A strict-correlation bound on the ground state of four electrons hopping on 9 sites of a simple cubic lattice

A finite lattice model has four spin-polarized electrons, at most one per site. The sites are A (1,1,0), B (0,2,0), C (0,0,1), D (2,0,1), E (0,1,1), F (1,1,1), G (2,1,1), H (0,2,1), J (1,2,1). The softened Coulomb pair energy 120/√(r² + 1) is rounded to w = 85, 69, 60, 54, 49, 45, 40, 38 at squared distances r² = 1, 2, 3, 4, 5, 6, 8, 9. A trap 4r² around F gives the rounded site energies v = A 4, B 12, C 8, D 8, E 4, F 0, G 4, H 8, J 4. With n_i counting the particles on site i, the Hamiltonian is Ĥ = T + Σ v_i n_i + W, where W is the total repulsion and T hops with amplitude −t = −15 along the bonds AF, BH, CE, DG, EF, EH, FG, FJ, HJ. E₀ is its lowest eigenvalue.

Bounds are rounded outwards (lower ones down, upper ones up). Gaps come from the printed numbers.

The pair energies are
   B  C  D  E  F  G  H  J
A 69 60 60 69 85 69 60 69
B    49 38 69 60 45 85 69
C       54 85 69 49 54 49
D          49 69 85 40 49
E             85 54 85 69
F                85 69 85
G                   49 69
H                      85

Upper bounds. Without hopping, the best configuration (list of occupied sites) is BCDJ, with repulsion 49 + 38 + 69 + 54 + 49 + 49 = 308 and site energy 32, so E₀ ≤ 340. A trial vector from diagonalizing 126 states gives E₀ ≤ 299.06, with ⟨n⟩ = A 0.14, B 0.71, C 0.87, D 0.74, E 0.17, F 0.27, G 0.31, H 0.35, J 0.45 (rounding makes them total 4.01). Gaps are relative to the 40.94 that hopping gains.

Lower bounds. For any potential u, Ĥ = (T + Σ (v_i + u_i) n_i) + (W − Σ u_i n_i). The first part describes free fermions, and is at least the sum of its lowest filled levels, which are rounded down here. The second is classical, and is at least its minimum over the 126 configurations.
1. Take u = 0. The filled levels sum to −33.40 − 14.70 − 4.85 − 4.43 = −57.38. The classical minimum is 308, at BCDJ. So E₀ ≥ 250.62 (gap 118%).
2. Take u = −v, which leaves bare hopping. The filled levels sum to −36.97 − 20.61 − 11.74 − 9.82 = −79.14. The classical minimum is 308 + 32 = 340, at BCDJ. So E₀ ≥ 260.86 (gap 93%).
3. Take the mean field of the trial occupations, Σ_{j≠i} w_ij ⟨n_j⟩, rounded and shifted: u = (82, 11, 0, 0, 97, 97, 55, 60, 51). The filled levels sum to 3.70 + 5.43 + 17.55 + 41.43 = 68.11. The classical minimum is 386 − 294 = 92, at AEGH. So E₀ ≥ 160.11 (gap 339%).
4. Maximize over u, which is Kohn–Sham theory with the strictly correlated functional, and round: u = (16, 0, 11, 0, 42, 46, 16, 16, 15). The filled levels sum to −8.68 − 3.02 + 8.13 + 13.10 = 9.53. The classical minimum is 341 − 59 = 282, at ACGH (tied with BCDF, BCDJ, BCEG, BDEF, BDEG and CDFH). So E₀ ≥ 291.53 (gap 18%).

Before u is rounded, mixtures of the free ground states and of the classical minima share one density, A 0.31, B 0.62, C 0.79, D 0.69, E 0.22, F 0.26, G 0.36, H 0.38, J 0.39 (uncertified; rounding makes them total 4.02). The determinant of the filled levels is itself a trial state, with energy at most 301.8. The gap of 7.53 has two sources: the trial vector lies 1.73 above step 4's sum of levels and 5.80 above its classical minimum. Eight of the vector's likeliest configurations are
configuration | repulsion W | Σu | W − Σu above its minimum | probability
BCDJ | 49 + 38 + 69 + 54 + 49 + 49 = 308 | 26 | 0 | 0.211
BCDF | 49 + 38 + 60 + 54 + 69 + 69 = 339 | 57 | 0 | 0.109
BCGJ | 49 + 45 + 69 + 49 + 49 + 69 = 330 | 42 | 6 | 0.078
CDFH | 54 + 69 + 54 + 69 + 40 + 69 = 355 | 73 | 0 | 0.058
CDHJ | 54 + 54 + 49 + 40 + 49 + 85 = 331 | 42 | 7 | 0.057
BCDH | 49 + 38 + 85 + 54 + 54 + 40 = 320 | 27 | 11 | 0.047
ACDH | 60 + 60 + 60 + 54 + 54 + 40 = 328 | 43 | 3 | 0.041
BDEJ | 38 + 69 + 69 + 49 + 49 + 69 = 343 | 57 | 4 | 0.036

Changing the hopping, with u optimized anew and each gap relative to that hopping's gain:
t | E₀ ≥, with u = 0 | E₀ ≥, best u | E₀ ≤ | gap
2 | 315.1 | 338.693 | 339.048 | 37%
5 | 301.7 | 332.25 | 334.28 | 35%
15 | 250.6 | 291.53 | 299.06 | 18%
50 | 66.6 | 115.67 | 125.74 | 4.7%
200 | −724.3 | −671.92 | −660.50 | 1.1%